Bounding an observable with 2-RDM conditions: 6 electrons in 6 orbitals of vinyl chloride with its C1–C2 bond stretched to 2.65 Å

Vinyl chloride (C₂H₃Cl, SMILES C=CCl, with its heavy atoms numbered from the left), with its C1–C2 bond stretched from 1.32 to 2.65 Å. It lies in the xy plane. Bond lengths in Å: C1–H5 1.07. We keep 6 electrons in 6 localized RHF/6-31G* orbitals, and freeze the other 26. Filled in the mean field: 1 = σ(C1–H5), 2 = sp(C2), 3 = pz(C1). Empty: 4 = pz(C2), 5 = p(C1), 6 = σ*(C1–H5).

H = Σ h_pq E_pq + ½ Σ (pq|rs)(E_pq E_rs − δ_qr E_ps), where E_pq = a_p†a_q + b_p†b_q, and a and b annihilate up and down electrons. Our bounds are for this finite model, defined by these rounded integrals, with h_pq = h_qp, (pq|rs) = (qp|rs) = (rs|pq) and all others zero. Repulsion integrals under 4 were replaced by their mean field. All energies are in millihartree.
h11 = −2708, h22 = −2083, h33 = −2171, h44 = −1620, h55 = −2296, h66 = −1768, h12 = −14, h15 = 16, h16 = −242, h25 = 131, h26 = −21, h34 = 81, h56 = 109
(11|11) = 690, (11|22) = 220, (11|33) = 470, (11|44) = 177, (11|55) = 484, (11|66) = 640, (22|22) = 623, (22|33) = 248, (22|44) = 506, (22|55) = 319, (22|66) = 213, (33|33) = 523, (33|44) = 201, (33|55) = 499, (33|66) = 446, (44|44) = 557, (44|55) = 246, (44|66) = 173, (55|55) = 611, (55|66) = 465, (66|66) = 649
(13|13) = 49, (15|15) = 48, (16|16) = 154, (23|23) = 5, (24|24) = 66, (25|25) = 47, (34|34) = 15, (35|35) = 31, (36|36) = 27, (45|45) = 6, (56|56) = 31
(11|12) = −10, (11|15) = 26, (11|16) = 18, (11|25) = −59, (11|26) = 18, (11|34) = −48, (22|12) = 6, (22|15) = −26, (22|16) = 30, (22|25) = 89, (22|26) = −15, (22|34) = 36, (22|56) = −12, (33|16) = 98, (33|25) = −59, (33|26) = 5, (33|34) = −52, (33|56) = 10, (44|15) = −16, (44|16) = 20, (44|25) = 81, (44|26) = −12, (44|34) = 46, (44|56) = −7, (55|12) = 8, (55|15) = −18, (55|16) = 115, (55|25) = −68, (55|26) = 4, (55|34) = −42, (55|56) = 4, (66|12) = −10, (66|15) = 20, (66|16) = −21, (66|25) = −57, (66|26) = 18, (66|34) = −45
(12|15) = −10, (12|16) = 9, (12|56) = −6, (13|14) = −8, (13|23) = 5, (13|35) = −9, (13|36) = 31, (13|46) = −6, (14|36) = −5, (15|16) = −15, (15|56) = 31, (16|25) = −18, (16|26) = −6, (16|34) = −14, (23|24) = 12, (23|35) = −8, (23|45) = 4, (24|45) = 17, (25|26) = −5, (25|34) = 20, (26|56) = −5, (35|36) = −6, (35|45) = −4, (36|46) = −5

We want two-sided bounds on A = E62, the one-electron density matrix element between sp(C2) and σ*(C1–H5), in the lowest singlet. Which conditions matter for it? The variational 2-RDM (two-electron reduced density matrix) lower bound, or bootstrap, is a semidefinite program. Its unknowns are the one- and two-body moments (expectation values), and it minimizes ⟨H⟩ under conditions that the true state meets. The moments that it finds, the minimizer, need not be those of any state. They can be taken real, and averaged over spin rotations and the changes of orbitals' signs that leave H unchanged. We start with the sum rules ⟨N⟩ = 6, ⟨E_pq N⟩ = 6⟨E_pq⟩ and ⟨S²⟩ = 0, and with ⟨O†O⟩ ≥ 0 for every O that removes two electrons (the P condition), adds two (Q) or moves one (G). To bound A, we minimize ⟨A⟩ or ⟨−A⟩ instead, with the ceiling ⟨H⟩ ≤ −8560.08, which is just above the energy of the trial state. At each step we try further conditions, going on to larger ones, up to a limit, if none gains much. We shortlist them by their results, and from that list keep the cheapest that narrows the range at least half as much as the best. Tables also give the gain in the energy bound.

For orbital 1, say, α1 = a1†a1, β1 = b1†b1, α1′ = 1 − α1, n1 = E11, m1 = 2 − n1, q1 = n1 − 1, S1 is its spin, and z1, s1 and d1 project on zero, single and double occupation. A configuration lists the number of electrons in each orbital. We compare with a trial state, here the lowest singlet eigenvector, at −8560.085. Its main configurations, with their weights rounded down, are 211110 49.1%, 221100 32.3%, 222000 9.7%, 212010 2.7%, 211101 1.8%, 220200 0.70%. Numbers are computed in floating point unless they are called proved. Proved bounds are rounded outwards. Unproved energies and gains can be off by 1 in their last digit, as we round them so that they add up. Working uses the printed numbers, an expectation value given without working uses the unrounded moments, and a 0 may be a small number rounded.

The trial state has ⟨A⟩ = 0.1025. Adding λA to H, made Hermitian, would change its energy by λ⟨A⟩ − ½χλ² to second order, with χ = 0.805 per hartree. So actual states with a small extra energy g can shift ⟨A⟩ by about √(2χg). P, Q and G bound the energy by −8572.747, which is g = 12.667 below the ceiling, and that suggests a range of ±0.1428. Diagonalizing H + λA for all λ shows that actual singlet states within that g shift it by −0.1442 and +0.1423 at most.

Step 1. The range is −0.0553 to 0.2436, a width of 0.2989. We always look at the end that is further from the trial state's value. Here that is the lower end, the minimizer of ⟨A⟩. We show a few of the moments, rounded, in units of 10⁻³. We mostly pick ones that differ a lot from the trial state's, or that A or a test below depends on.
moment | meaning | trial state | minimizer
s4 | pz(C2) singly occupied | 856 | 751
m2q3 | holes in sp(C2) times excess electrons in pz(C1) | 25 | −58
q3q4 | excess electrons in pz(C1) times excess electrons in pz(C2) | −138 | −231
S2·S3 | spin correlation of sp(C2) and pz(C1) | −229 | −158
E62 | an electron from sp(C2) to σ*(C1–H5) | 103 | −55
E61² | a pair from σ(C1–H5) to σ*(C1–H5) | −166 | −204
E62E25 | electrons from sp(C2) to σ*(C1–H5) and from p(C1) to sp(C2) | −171 | −29
Against the trial state, the minimizer changes the terms of H that move no electrons by −11.11. Among the others, it saves most on moving a pair from σ(C1–H5) to σ*(C1–H5) (−5.93), then a pair from sp(C2) to p(C1) (−3.95), then an electron from pz(C1) to pz(C2) (−3.48).

In the first two steps we search separately for broken equations ⟨[H, E_pq]⟩ = 0, and may reserve a numbered test for one of them, even if other kinds of test promise more. To find the other numbered tests, we scan thousands of simple inequalities at the minimizer, and pick a few that it breaks, favouring short ones with a large estimated gain. For contrast, we sometimes add one that it meets.

(1) An eigenstate's energy doesn't change to first order when sp(C2) is rotated into σ*(C1–H5), so ⟨[H, E62]⟩ = 0. We write out the commutator's largest terms, with the moments as plain numbers, and add the others last.
⟨[H, E62]⟩ = ⟨105 E52 − 32 + 456 E62 + 410 E62m2 + 31 m2 − 333 E62q4 + 146 E62n5 + …⟩ = 105(−0.4574) − 32 + 456(−0.0553) + 410(−0.043) + 31(0.4835) − 333(0.036) + 146(−0.0529) + 6.22 ≈ −121.38, which is impossible.

Erdahl's T2 condition is ⟨O†O + OO†⟩ ≥ 0 for any sum O of products of a creator followed by two annihilators. The three-body terms cancel.
(2) This tests the amplitude for moving an electron from pz(C1) to pz(C2) with the T2 operators u = b2†a3b3, v = a2†a3a4 and w = b2†a3b4, writing (u,v) for ⟨u†v + vu†⟩.
(u,u) = ⟨β2′α3β3 + β2α3′β3′⟩ = ⟨1 − β2′ − α3 − β3 + β2′α3 + β2′β3 + α3β3⟩ = 1000 − 242 − 574 − 574 + 54 + 159 + 186 = 9
(v,v) = ⟨α2′α3α4 + α2α3′α4′⟩ = ⟨1 − α2′ − α3 − α4 + α2′α3 + α2′α4 + α3α4⟩ = 1000 − 242 − 574 − 392 + 159 + 89 + 7 = 47
(w,w) = ⟨β2′α3β4 + β2α3′β4′⟩ = ⟨1 − β2′ − α3 − β4 + β2′α3 + β2′β4 + α3β4⟩ = 1000 − 242 − 574 − 392 + 54 + 89 + 343 = 278
(u,v) = ⟨a4†b2†b3a2⟩ = −4
(u,w) = ⟨−b4†b3 + b4†b3β2′ + b4†b3α3⟩ = −158 + 32 + 223 = 97
(v,w) = ⟨a2†b4†b2a4⟩ = −72
For O = 3u − v − w, (O,O) = 9(9) + 47 + 278 − 6(−4) − 6(97) + 2(−72) = −296, which is impossible. The trial state gives 168.

(3) X = −q3 − q4, or 2 less the electrons in pz(C1) and pz(C2), takes integer values, so X² ≥ X.
⟨X⟩ = ⟨−q3 − q4⟩ = −148 − (−217) = 69
⟨X²⟩ = ⟨2 − s3 − s4 + 2 q3q4⟩ = 2000 − 776 − 751 + 2(−231) = 11
⟨½X(X − 1)⟩ = ½(11) − ½(69) = −29, which is impossible. The trial state gives 3.8.

Braces limit O to some orbitals. Three sets in braces give the orbitals for each of O's three factors. Doublet or quartet limits O to that spin. We can ask that a few orbitals have a positive reduced density matrix, with only the electron numbers and spins that the other orbitals can complete. Its higher moments are new unknowns, shared with any other condition on those orbitals. The Brillouin conditions are ⟨[H, E_pq]⟩ = 0, which holds in any eigenstate.
A condition's cost is its number of Lagrange multipliers: one for an equation or inequality, and r(r + 1)/2 for each spin block with r rows, which makes 2034 for P, Q and G.
To search for good orbitals for a type of condition, we estimate the gains of many choices for the end that we look at, solve with up to three of the most promising, and list the best for that end. Other candidates may just take the orbitals of a numbered test. In all we solve with 15 conditions, and list 9.
condition | cost | energy gain | least ⟨A⟩ | greatest ⟨A⟩ | width
(3) alone | 1 | 0.356 | −0.0507 | 0.2424 | 0.2931
(1) alone | 1 | 0.000 | 0.0321 | 0.1610 | 0.1289
T2 on {2}†{3}{3,4} | 7 | 0.719 | −0.0495 | 0.2420 | 0.2915
density matrix of {1,5} | 15 | 0.013 | −0.0551 | 0.2436 | 0.2987
(3) for every choice of orbitals | 15 | 0.356 | −0.0507 | 0.2424 | 0.2931
Brillouin conditions | 15 | 0.000 | 0.0386 | 0.1439 | 0.1053
T2 on {1,5} | 39 | 0.007 | −0.0551 | 0.2436 | 0.2987
(2) for every choice of orbitals | 120 | 0.667 | −0.0498 | 0.2422 | 0.2920
quartet T2 on {2,3,4,5}†{3,4}{2,4,5} | 210 | 3.335 | −0.0293 | 0.2278 | 0.2571
The Brillouin conditions close 0% of the energy gap, but 65% of the range. We keep (1) alone.

Step 2. We look at the lower end, the minimizer of ⟨A⟩.
moment | meaning | trial state | minimizer
q4 | excess electrons in pz(C2) | −118 | −281
s4 | pz(C2) singly occupied | 856 | 686
E62 | an electron from sp(C2) to σ*(C1–H5) | 103 | 32
E65 | an electron from p(C1) to σ*(C1–H5) | −110 | −71
E61² | a pair from σ(C1–H5) to σ*(C1–H5) | −166 | −235

(4) An eigenstate's energy doesn't change to first order when σ*(C1–H5) is rotated into p(C1), so ⟨[H, E56]⟩ = 0.
⟨[H, E56]⟩ = ⟨−111 n5 − 443 E65 − 106 E65m2 + 16 E52 − 9.5 m2n5 + 111 n6 + 134 E62 + …⟩ = −111(0.5586) − 443(−0.0712) − 106(−0.0612) + 16(−0.3849) − 9.5(0.5778) + 111(0.0449) + 134(0.0321) + (−3.91) ≈ −30.25, which is impossible.

T1 is like T2, but for products of three annihilators.
(5) This tests the amplitude for moving an electron from pz(C1) to pz(C2) with the T1 operators u = a2a4b4 and v = a2a3b4.
(u,u) = ⟨α2α4β4 + α2′α4′β4′⟩ = ⟨α2′ − α2′α4 − α2′β4 + α4β4⟩ = 239 − 93 − 164 + 16 = −2, which is already impossible
(v,v) = ⟨α2α3β4 + α2′α3′β4′⟩ = ⟨α2′ − α2′α3 − α2′β4 + α3β4⟩ = 239 − 150 − 164 + 305 = 230
(u,v) = ⟨−a4†a3α2′ + a4†a3β4⟩ = −24 + (−63) = −87
For O = 3u + v, (O,O) = 9(−2) + 230 + 6(−87) = −310, which is impossible. The trial state gives 50.

The stability condition is ⟨[O†, [H, O]]⟩ ≥ 0 for every combination O of the E_pq, which keeps N and S and so can't lower the energy.
We solve with 12 conditions, and list 7.
condition | cost | energy gain | least ⟨A⟩ | greatest ⟨A⟩ | width
(4) alone | 1 | 0.000 | 0.0376 | 0.1450 | 0.1074
(5) with any coefficients | 3 | 1.153 | 0.0402 | 0.1608 | 0.1206
Brillouin conditions | 15 | 0.000 | 0.0386 | 0.1439 | 0.1053
T1 on {2,3,4} | 37 | 1.503 | 0.0407 | 0.1597 | 0.1190
T1 on {2,3,4,5} | 220 | 4.230 | 0.0479 | 0.1540 | 0.1061
T2 on {3,4}†{2,5}{2,3,4,5} | 355 | 2.392 | 0.0416 | 0.1570 | 0.1154
stability condition | 666 | 0.000 | 0.0321 | 0.1610 | 0.1289
We keep (4) alone.

Step 3. We look at the lower end, the minimizer of ⟨A⟩.
moment | meaning | trial state | minimizer
q4 | excess electrons in pz(C2) | −118 | −297
s4 | pz(C2) singly occupied | 856 | 670
q4n5 | excess electrons in pz(C2) times electrons in p(C1) | −29 | 8
E62 | an electron from sp(C2) to σ*(C1–H5) | 103 | 38
E61² | a pair from σ(C1–H5) to σ*(C1–H5) | −166 | −236

(6) An orbital that is empty or doubly occupied acts as a spin ½ (Anderson's pseudospin), which adding a pair flips. W = ¼[(n4 − 1)(n5 − 1) + (E45² + E54²)] is a product of the pseudospins of pz(C2) and p(C1). It is ¼ or −¾ if neither is singly occupied, and otherwise 0. So W ≤ ¼(1 − s4).
⟨¼(1 − s4) − W⟩ = ⟨¼ + ¼ q4 − ¼ s4 − ¼ q4n5 − ½ E54²⟩ = 250 + ¼(−297) − ¼(670) − ¼(8) − ½(28) = −7.75, which is impossible. The trial state gives 9.1.

(7) This tests the amplitude for moving an electron from pz(C1) to pz(C2) with the T2 operators u = b4†a3a5 and v = b4†a4a5.
(u,u) = ⟨α3β4′α5 + α3′β4α5′⟩ = ⟨β4 − α3β4 + α3α5 − β4α5⟩ = 352 − 295 + 136 − 193 = 0
(v,v) = ⟨α4β4′α5 + α4′β4α5′⟩ = ⟨β4 − α4β4 + α4α5 − β4α5⟩ = 352 − 17 + 89 − 193 = 231
(u,v) = ⟨−a4†a3β4 + a4†a3α5⟩ = −(−62) + 20 = 82
For O = 3u − v, (O,O) = 9(0) + 231 − 6(82) = −261, which is impossible. The trial state gives 76.

T2′ extends T2 by letting each of its two squares add its own single annihilators, on any of the same orbitals, to O.
We solve with 16 conditions, and list 9.
condition | cost | energy gain | least ⟨A⟩ | greatest ⟨A⟩ | width
Brillouin conditions | 15 | 0.000 | 0.0386 | 0.1439 | 0.1053
density matrix of {4,5} | 15 | 0.000 | 0.0379 | 0.1450 | 0.1071
(6) for every choice of orbitals | 30 | 0.000 | 0.0379 | 0.1450 | 0.1071
T1 on {2,3,4} | 37 | 1.503 | 0.0468 | 0.1440 | 0.0972
T2′ on {1,5} | 81 | 0.007 | 0.0377 | 0.1450 | 0.1073
density matrix of {3,4,5} | 105 | 2.157 | 0.0471 | 0.1427 | 0.0956
doublet T1 on {2,3,4,5} | 210 | 4.225 | 0.0534 | 0.1415 | 0.0881
T2 on {3,4,5} | 423 | 1.190 | 0.0435 | 0.1436 | 0.1001
stability condition | 666 | 0.000 | 0.0376 | 0.1450 | 0.1074
The Brillouin conditions close 0% of the energy gap, and 2% of the range. We keep T1 on {2,3,4}.

Step 4. We look at the lower end, the minimizer of ⟨A⟩. The unit is now 10⁻⁴.
moment | meaning | trial state | minimizer
q4 | excess electrons in pz(C2) | −1179 | −2755
q3q4 | excess electrons in pz(C1) times excess electrons in pz(C2) | −1383 | −2850
E62 | an electron from sp(C2) to σ*(C1–H5) | 1025 | 468
E61² | a pair from σ(C1–H5) to σ*(C1–H5) | −1658 | −2315
E32E54 | electrons from sp(C2) to pz(C1) and from pz(C2) to p(C1) | −358 | −1795

(8) X = n6 − m1 − q3 − q4 takes integer values, so X² ≥ X.
⟨X⟩ = ⟨n6 − m1 − q3 − q4⟩ = 600 − 390 − 1787 − (−2755) = 1178
⟨X²⟩ = ⟨2 + m1 + n6 + 2 z1 − s3 − s4 + 2 d6 + 2 m1q3 + 2 m1q4 − 2 m1n6 + 2 q3q4 − 2 q3n6 − 2 q4n6⟩ = 20000 + 390 + 600 + 2(178) − 7047 − 6904 + 2(161) + 2(2) + 2(36) − 2(707) + 2(−2850) − 2(−10) − 2(44) = 611
⟨½X(X − 1)⟩ = ½(611) − ½(1178) = −283.5, which is impossible. The trial state gives 90.

(9) This tests the amplitude for moving two electrons from sp(C2) and pz(C2) to pz(C1) and p(C1) with the T2 operators u = b2†a2a5, v = b3†a2a4 and w = b4†a4a5.
(u,u) = ⟨α2β2′α5 + α2′β2α5′⟩ = ⟨α2′ − α2′β2′ − α2′α5 + β2′α5⟩ = 2604 − 180 − 2473 + 528 = 479
(v,v) = ⟨α2β3′α4 + α2′β3α4′⟩ = ⟨α4 + α2′β3 − α2′α4 − β3α4⟩ = 3623 + 562 − 894 − 3052 = 239
(w,w) = ⟨α4β4′α5 + α4′β4α5′⟩ = ⟨β4 − α4β4 + α4α5 − β4α5⟩ = 3623 − 171 + 848 − 1966 = 2334
(u,v) = ⟨−a5†b3†b2a4⟩ = 419
(u,w) = ⟨−a2†b4†b2a4⟩ = 775
(v,w) = ⟨a5†b3†b4a2⟩ = 59
For O = 3u − 3v − w, (O,O) = 9(479) + 9(239) + 2334 − 18(419) − 6(775) + 6(59) = −3042, which is impossible. The trial state gives 1765.

We solve with 24 conditions, and list 10. From a long list like this one we also drop some at random, but never the best of all for that end.
condition | cost | energy gain | least ⟨A⟩ | greatest ⟨A⟩ | width
(8) alone | 1 | 0.121 | 0.0478 | 0.1440 | 0.0962
(9) alone | 1 | 0.503 | 0.0486 | 0.1440 | 0.0954
Brillouin conditions | 15 | 0.000 | 0.0478 | 0.1430 | 0.0952
doublet T2 on {1,2,5,6}†{3,4}{3,4} | 136 | 0.903 | 0.0487 | 0.1422 | 0.0935
T1 on {2,3,4,5} | 220 | 2.728 | 0.0534 | 0.1412 | 0.0878
T2 on {2,3,4}†{2,4}{4,5} | 276 | 0.945 | 0.0487 | 0.1437 | 0.0950
T1 on {1,2,3,5,6} | 875 | 3.510 | 0.0602 | 0.1344 | 0.0742
density matrices of {1,3,5,6} and {1,4,5,6} | 1720 | 4.086 | 0.0611 | 0.1365 | 0.0754
quartet T2 on {1,2,3,4,5,6}†{2,4,5,6}{3,4,5,6} | 1830 | 4.205 | 0.0620 | 0.1334 | 0.0714
T2′ on {2,4,5,6}†{2,4}{2,3,4,5} | 1921 | 2.940 | 0.0557 | 0.1404 | 0.0847
We keep T1 on {1,2,3,5,6}.

Step 5. We look at the lower end, the minimizer of ⟨A⟩.
moment | meaning | trial state | minimizer
q4 | excess electrons in pz(C2) | −1179 | −2518
s4 | pz(C2) singly occupied | 8556 | 7146
E62 | an electron from sp(C2) to σ*(C1–H5) | 1025 | 602
E61² | a pair from σ(C1–H5) to σ*(C1–H5) | −1658 | −2076
E32E54 | electrons from sp(C2) to pz(C1) and from pz(C2) to p(C1) | −358 | −1403

(10) This tests the amplitude for moving two electrons from sp(C2) and pz(C2) to pz(C1) and p(C1) with the T1 operators u = a2a4b4, v = b2a3a4 and w = a3a4b5.
(u,u) = ⟨α2α4β4 + α2′α4′β4′⟩ = ⟨α2′ − α2′α4 − α2′β4 + α4β4⟩ = 219
(v,v) = ⟨β2α3α4 + β2′α3′α4′⟩ = ⟨β2′ − β2′α3 − β2′α4 + α3α4⟩ = 426
(w,w) = ⟨α3α4β5 + α3′α4′β5′⟩ = ⟨1 − α3 − α4 − β5 + α3α4 + α3β5 + α4β5⟩ = 491
(u,v) = ⟨a2†b4†b2a3⟩ = −260
(u,w) = ⟨a3†b5†b4a2⟩ = −358
(v,w) = ⟨−b5†b2 + b5†b2α3 + b5†b2α4⟩ = −59
For O = 2u + v + w, (O,O) = 4(219) + 426 + 491 + 4(−260) + 4(−358) + 2(−59) = −797, which is impossible. The trial state gives 277.

A triangle inequality says that the probabilities of an occupation pattern on three spin orbitals and of its opposite have a nonnegative sum.
We solve with 11 conditions, and list 6.
condition | cost | energy gain | least ⟨A⟩ | greatest ⟨A⟩ | width
Brillouin conditions | 15 | 0.003 | 0.0610 | 0.1336 | 0.0726
T1 on {2,3,4,5} | 220 | 2.479 | 0.0663 | 0.1303 | 0.0640
T2′ on {3,4}†{2,5}{3,4} | 336 | 1.722 | 0.0652 | 0.1317 | 0.0665
all triangle inequalities | 440 | 0.000 | 0.0602 | 0.1344 | 0.0742
density matrix of {2,3,4,5} | 860 | 4.109 | 0.0742 | 0.1258 | 0.0516
T1 on {2,3,4,5,6} | 875 | 2.966 | 0.0696 | 0.1275 | 0.0579
We keep the density matrix of {2,3,4,5}.

Step 6. We look at the lower end, the minimizer of ⟨A⟩.
moment | meaning | trial state | minimizer
q4 | excess electrons in pz(C2) | −1179 | −1810
S3·S4 | spin correlation of pz(C1) and pz(C2) | −5375 | −4813
E62 | an electron from sp(C2) to σ*(C1–H5) | 1025 | 742
E61² | a pair from σ(C1–H5) to σ*(C1–H5) | −1658 | −1975
E52E43 | electrons from sp(C2) to p(C1) and from pz(C1) to pz(C2) | −3309 | −4396

(11) The spin of σ(C1–H5) can't pair fully with sp(C2) and p(C1) at once. They have spin j ≤ 1, and its product with a spin ½ is at least −(j + 1)/2. So S1·(S2 + S5) ≥ −s1.
⟨s1 + S1·S2 + S1·S5⟩ = 67 + (−44) + (−6) = 17, so it holds. The trial state gives 57.

Three-positivity is ⟨O†O⟩ ≥ 0 for every O with terms of degree one and three, with the three-body moments as new unknowns.
We solve with 18 conditions, and list 10.
condition | cost | energy gain | least ⟨A⟩ | greatest ⟨A⟩ | width
(11) alone | 1 | 0.000 | 0.0742 | 0.1258 | 0.0516
Brillouin conditions | 15 | 0.004 | 0.0750 | 0.1253 | 0.0503
stability condition | 666 | 0.000 | 0.0742 | 0.1258 | 0.0516
density matrix of {1,3,5,6} | 860 | 1.358 | 0.0812 | 0.1223 | 0.0411
three-positivity on {1,5,6} | 1094 | 0.212 | 0.0752 | 0.1256 | 0.0504
T1 on {1,6}{1,2,3,4,5}{2,3,4,5,6} | 1411 | 1.510 | 0.0831 | 0.1208 | 0.0377
density matrices of {1,3,5,6} and {1,4,5,6} | 1720 | 1.482 | 0.0826 | 0.1208 | 0.0382
T2′ on {1,2,5,6}†{1,3,4}{3,4,6} | 2646 | 0.524 | 0.0778 | 0.1245 | 0.0467
all of T1 | 2695 | 1.907 | 0.0857 | 0.1177 | 0.0320
T2′ on {1,3,5,6} | 2928 | 0.855 | 0.0784 | 0.1242 | 0.0458
We keep the density matrix of {1,3,5,6}.

For comparison, we add whole conditions to P, Q and G in place of ours.
condition | cost | energy gap | width | width with the Brillouin conditions too
all of T1 | 2695 | 2.380 | 0.1255 | 0.0382
all of T2′ | 30201 | 0.733 | 0.0691 | 0.0193

For the conditions that we kept, the Lagrange multipliers write A and −A as constants plus terms with nonnegative expectation values (sum-of-squares certificates, too long to print). Rounding them and the trial state, checking in exact arithmetic and rounding the result outwards proves 0.0811 ≤ ⟨A⟩ ≤ 0.1224.